Stretching zero-point energy of FPO

Consider the 2 bonds of FPO, leaving out all other motion: 1 is P–F (1.593 Å, a = 2.04 Å⁻¹); 2 is O–P (1.459 Å, a = 2.03 Å⁻¹). With Δrᵢ a bond's extension and aᵢ its Morse parameter, let xᵢ = aᵢΔrᵢ ∈ ℝ, pᵢ = −i∂/∂xᵢ and yᵢ = 1 − exp(−xᵢ). Wilson's kinetic matrix and B3LYP/def2-TZVPP force constants, rounded and without couplings under 0.4%, give symmetric matrices g and f. In cm⁻¹, H = p·gp + y·fy, with

p·gp = 5.96p₁² + 6.59p₂² − 1.6p₁p₂,
y·fy = 27500y₁² + 66200y₂² + 4200y₁y₂.

Bound its lowest eigenvalue E. All claims are about this model, not about experiment.

Bounds, including any figure marked "at least" or "at most", are rounded outwards (lower ones down, upper ones up); within lower bounds, ε and d·η/2 are rounded up, and the bonds' energies down. The percentages below come from the printed numbers.

Uncoupled, each bond would be a Morse oscillator with energy √(gᵢᵢfᵢᵢ) − gᵢᵢ/4, in all 403.356 + 658.851 = 1062.207. Since |2gᵢⱼpᵢpⱼ| ≤ ε(gᵢᵢpᵢ² + gⱼⱼpⱼ²) for ε = |gᵢⱼ|/√(gᵢᵢgⱼⱼ), and likewise for f, paying for the cross terms leaves the shares (0.872, 0.872) of the gᵢᵢ and (0.95, 0.95) of the fᵢᵢ. So E ≥ 367.17 + 599.72 = 966.89, and with one quantum in bond 1 the next level is at least 1693.45.

Completing a square with any vector field F(x) gives p·gp ≥ div F − F·g⁻¹F. Take F = N(y − η) for a matrix N with diagonal d, so that div F = Σdᵢ(1 − yᵢ), and put η = f⁻¹d/2. What remains is a quadratic form, and

E ≥ tr N − d·η/2 whenever f − Nᵀg⁻¹N ⪰ 0.

For N = diag(382.9, 637.5) that matrix has the pivots 2490, 7.58, and E ≥ 1020.4 − 2.74. The choice N = √(gf) makes the matrix vanish. Its trace is half the sum of the harmonic frequencies 802.5, 1320.3, which before their rounding is at least 1061.4046. It has d = (402.40, 659.00) and η = (0.00695, 0.00476), whose unrounded values give d·η/2 ≤ 2.9664. A rounded version that passes the test exactly is N = [402.4, −38.1; −7.69, 659], which gives 1058.433.

From above, take the product of exp(−bᵢ(1 − mᵢ)xᵢ + bᵢyᵢ), with b = (67.93, 100.2) and means ⟨y⟩ = m = (0.007, 0.00477). Its energy is 529.60 (kinetic) + 529.76 (variances) + 2.99 (m·fm). Ritz's method multiplies it by polynomials in y. Each distance below is to the best opposite bound, 1058.446598 or 1058.446619, relative to the anharmonic correction 2.9664.

method | bound | distance | time
N diagonal | ≥ 1017.66 | 1370% | 20 ms
N full (4 entries) | ≥ 1058.4382 | 0.28% | 2 ms
degree 0 (1 function) | ≤ 1062.4 | 133% | 10 ms
degree 2 (6 functions) | ≤ 1058.477 | 1.0% | 10 ms
degree 4 (15 functions) | ≤ 1058.44693 | 0.011% | 10 ms
degree 6 (28 functions) | ≤ 1058.446619 | 0.00071% | 10 ms

Temple's inequality, with the variance 0.01309 at degree 6 and the next level's bound 1693.45, gives E ≥ 1058.446598. That beats the full N. So 1058.446598 ≤ E ≤ 1058.446619 for FPO, and the uncoupled value is too high by at least 3.7.

Relative to the diagonal, bonds 1 and 2 are coupled by −0.128 in g and 0.049 in f, and their y's have correlation −0.086 in the Ritz state. Ignoring it costs at most 41 from below (N diagonal) and at most 4.0 from above (a product).

Gaps and ratios use the printed bounds unless stated. Intermediate decimals and uncertified values are each rounded from full precision. The final lower bound is from Temple's inequality. The rounded N that is printed proves less.